Anticommuting sets for the XY model in a field on two triangles that share a side

Each site has a spin ½ with Pauli matrices X, Y, Z, and a string is a product of these. Enclose the lowest eigenvalue E₀ of
  (a) H = X₁X₂ + X₁X₃ + X₂X₃ + X₂X₄ + X₃X₄ + 3Y₁Y₂ − 2Y₁Y₃ + 3Y₂Y₃ − 2Y₂Y₄ + 3Y₃Y₄ − 5Z₁ − Z₂ − Z₃ − 5Z₄
  (b) H = −X₁X₂ − X₁X₃ − 2X₂X₃ − X₂X₄ − X₃X₄ − Y₁Y₂ − Y₁Y₃ − 4Y₂Y₃ − Y₂Y₄ − Y₃Y₄ − 2Z₁ − 3Z₂ − 3Z₃ − 2Z₄

Bounds are rounded outwards (lower ones down, upper ones up). Percentages come from the rounded numbers as printed.

(a) Giving each term its own lowest eigenvalue, E₀ ≥ −30. These terms anticommute:
  X₁X₂ with Y₁Y₃, Y₂Y₃, Y₂Y₄, Z₁, Z₂
  X₁X₃ with Y₁Y₂, Y₂Y₃, Y₃Y₄, Z₁, Z₃
  X₂X₃ with Y₁Y₂, Y₁Y₃, Y₂Y₄, Y₃Y₄, Z₂, Z₃
  X₂X₄ with Y₁Y₂, Y₂Y₃, Y₃Y₄, Z₂, Z₄
  X₃X₄ with Y₁Y₃, Y₂Y₃, Y₂Y₄, Z₃, Z₄
  Y₁Y₂ with Z₁, Z₂
  Y₁Y₃ with Z₁, Z₃
  Y₂Y₃ with Z₂, Z₃
  Y₂Y₄ with Z₂, Z₄
  Y₃Y₄ with Z₃, Z₄
A sum Σ aP of mutually anticommuting strings squares to Σ a², so it is at least −√(Σ a²). Splitting the terms into such groups,
  −5Z₁ + 3Y₁Y₂ + X₁X₃ ≥ −√(25 + 9 + 1) = −√35
  X₁X₂ − Z₂ + 3Y₂Y₃ ≥ −√(1 + 1 + 9) = −√11
  X₂X₃ − Z₃ − 2Y₁Y₃ ≥ −√(1 + 1 + 4) = −√6
  X₂X₄ − 5Z₄ + 3Y₃Y₄ ≥ −√(1 + 25 + 9) = −√35
  X₃X₄ − 2Y₂Y₄ ≥ −√(1 + 4) = −√5
and E₀ ≥ −√5 − √6 − √11 − 2√35 ≥ −19.8344.

Putting a = ⟨P⟩ gives Σ⟨P⟩² ≤ 1 on any such set. These inequalities can be added with weights, even where the sets overlap. The weighted sets
  5 × {X₁X₃, Y₁Y₂, Z₁}
  3 × {X₁X₂, Y₁Y₃, Z₁}
  1 × {X₂X₃, Y₁Y₃, Z₃}
  2 × {X₁X₂, Y₂Y₃, Z₂}
  1 × {X₂X₄, Y₂Y₃, Z₂}
  1 × {X₃X₄, Y₂Y₃, Z₃}
  4 × {X₃X₄, Y₂Y₄, Z₄}
  1 × {X₂X₃, Y₃Y₄, Z₃}
  4 × {X₂X₄, Y₃Y₄, Z₄}
add up to 5⟨X₁X₂⟩² + 5⟨X₁X₃⟩² + 2⟨X₂X₃⟩² + 5⟨X₂X₄⟩² + 5⟨X₃X₄⟩² + 5⟨Y₁Y₂⟩² + 4⟨Y₁Y₃⟩² + 4⟨Y₂Y₃⟩² + 4⟨Y₂Y₄⟩² + 5⟨Y₃Y₄⟩² + 8⟨Z₁⟩² + 3⟨Z₂⟩² + 3⟨Z₃⟩² + 8⟨Z₄⟩² ≤ 22. By Cauchy–Schwarz, with each squared coupling divided by its coefficient in that sum,
  ⟨H⟩² ≤ 22·(1/5 + 1/5 + 1/2 + 1/5 + 1/5 + 9/5 + 4/4 + 9/4 + 4/4 + 9/5 + 25/8 + 1/3 + 1/3 + 25/8) = 5302/15,
so E₀ ≥ −18.8008.

For an upper bound, start from the state with Z₁ = Z₄ = 1, X₂X₃ = Y₂Y₃ = −1. With c = cos θ and s = sin θ, U = exp(iθG/2) has U†PU = cP + i·sPG if P anticommutes with G. Apply U in turn for
  G = Y₃X₄, c₁ = 4/5, s₁ = −3/5
  G = X₁Y₃, c₂ = 4/5, s₂ = 3/5
Only products of the fixed strings have nonzero means in the starting state, so ⟨X₁X₂⟩ = ⟨X₁X₃⟩ = ⟨X₂X₄⟩ = ⟨X₃X₄⟩ = ⟨Z₂⟩ = ⟨Z₃⟩ = 0, ⟨X₂X₃⟩ = −c₁c₂ = −16/25, ⟨Y₁Y₂⟩ = −s₂ = −3/5, ⟨Y₁Y₃⟩ = s₂ = 3/5, ⟨Y₂Y₃⟩ = −1, ⟨Y₂Y₄⟩ = −s₁ = 3/5, ⟨Y₃Y₄⟩ = s₁ = −3/5, ⟨Z₁⟩ = c₂ = 4/5, ⟨Z₄⟩ = c₁ = 4/5. This gives ⟨H⟩ = −16/25 + 3·(−3/5) − 2·(3/5) + 3·(−1) − 2·(3/5) + 3·(−3/5) − 5·(4/5) − 5·(4/5) = −17.64.

Hence −18.8008 ≤ E₀ ≤ −17.64, a gap of 6.6% of the trial energy's depth below the spectrum's mean (at 0). Numerically (uncertified) E₀ ≈ −17.7267, so the lower bound has 93% of the slack. In the numerical ground state the sets have Σ⟨P⟩² ≈ 1.00, 1.00, 0.77, 1.00, 1.00, 1.00, 1.00, 0.77, 1.00. Equality in the bound would need, among other things, ⟨Z₂⟩ ≈ 0.39, ⟨Z₃⟩ ≈ 0.39 and ⟨X₁X₃⟩ ≈ −0.23, where that state has 0.04, 0.04 and 0.05.

(b) Term by term, E₀ ≥ −24. Grouping the terms,
  −2Z₁ − X₁X₂ − Y₁Y₃ ≥ −√(4 + 1 + 1) = −√6
  −3Z₂ − Y₁Y₂ − 2X₂X₃ ≥ −√(9 + 1 + 4) = −√14
  −X₁X₃ − 3Z₃ − 4Y₂Y₃ ≥ −√(1 + 9 + 16) = −√26
  −X₂X₄ − 2Z₄ − Y₃Y₄ ≥ −√(1 + 4 + 1) = −√6
  −X₃X₄ − Y₂Y₄ ≥ −√(1 + 1) = −√2
and E₀ ≥ −√2 − 2√6 − √14 − √26 ≥ −15.1539.

The weighted sets
  4 × {X₁X₃, Y₁Y₂, Z₁}
  1 × {X₁X₂, Y₁Y₃, Z₁}
  3 × {X₂X₃, Y₁Y₃, Z₃}
  4 × {X₁X₂, Y₂Y₃, Z₂}
  1 × {X₁X₃, Y₂Y₃, Z₃}
  5 × {X₂X₄, Y₂Y₃, Z₂}
  1 × {X₃X₄, Y₂Y₃, Z₃}
  4 × {X₃X₄, Y₂Y₄, Z₄}
  3 × {X₂X₃, Y₃Y₄, Z₃}
  1 × {X₂X₄, Y₃Y₄, Z₄}
add up to 5⟨X₁X₂⟩² + 5⟨X₁X₃⟩² + 6⟨X₂X₃⟩² + 6⟨X₂X₄⟩² + 5⟨X₃X₄⟩² + 4⟨Y₁Y₂⟩² + 4⟨Y₁Y₃⟩² + 11⟨Y₂Y₃⟩² + 4⟨Y₂Y₄⟩² + 4⟨Y₃Y₄⟩² + 5⟨Z₁⟩² + 9⟨Z₂⟩² + 8⟨Z₃⟩² + 5⟨Z₄⟩² ≤ 27. By Cauchy–Schwarz,
  ⟨H⟩² ≤ 27·(1/5 + 1/5 + 4/6 + 1/6 + 1/5 + 1/4 + 1/4 + 16/11 + 1/4 + 1/4 + 4/5 + 9/9 + 9/8 + 4/5) = 90441/440,
so E₀ ≥ −14.3370.

For an upper bound, start from the state with Z₁ = X₂X₃ = Y₂Y₃ = Z₄ = 1. Apply U in turn for
  G = X₁Y₂, c₁ = 15/17, s₁ = 8/17
  G = X₁Z₂Y₃, c₂ = 15/17, s₂ = 8/17
  G = Y₂X₄, c₃ = 12/13, s₃ = 5/13
  G = X₂Y₄, c₄ = 12/13, s₄ = −5/13
Then ⟨X₁X₂⟩ = s₂c₃ = 96/221, ⟨X₁X₃⟩ = c₁s₂ = 120/289, ⟨X₂X₃⟩ = c₁c₃ = 180/221, ⟨X₂X₄⟩ = −c₃s₄ = 60/169, ⟨X₃X₄⟩ = −c₁s₄ = 75/221, ⟨Y₁Y₂⟩ = s₁c₄ = 96/221, ⟨Y₁Y₃⟩ = s₁c₂ = 120/289, ⟨Y₂Y₃⟩ = c₂c₄ = 180/221, ⟨Y₂Y₄⟩ = s₃c₄ = 60/169, ⟨Y₃Y₄⟩ = c₂s₃ = 75/221, ⟨Z₁⟩ = c₁c₂ = 225/289, ⟨Z₂⟩ = −s₃s₄ = 25/169, ⟨Z₃⟩ = s₁s₂ = 64/289, ⟨Z₄⟩ = c₃c₄ = 144/169. This gives ⟨H⟩ = −96/221 − 120/289 − 2·(180/221) − 60/169 − 75/221 − 96/221 − 120/289 − 4·(180/221) − 60/169 − 75/221 − 2·(225/289) − 3·(25/169) − 3·(64/289) − 2·(144/169) ≤ −12.3442.

Hence −14.3370 ≤ E₀ ≤ −12.3442, a gap of 16% of the trial energy's depth below the spectrum's mean (at 0). Numerically E₀ ≈ −12.5383, so the lower bound has 90% of the slack. In the ground state the sets have Σ⟨P⟩² ≈ 0.92, 0.92, 0.76, 0.83, 0.83, 0.83, 0.83, 0.92, 0.76, 0.92. Equality in the bound would need, among other things, ⟨Z₃⟩ ≈ 0.71, ⟨Z₂⟩ ≈ 0.63 and ⟨Z₁⟩ ≈ 0.75, where that state has 0.28, 0.28 and 0.71.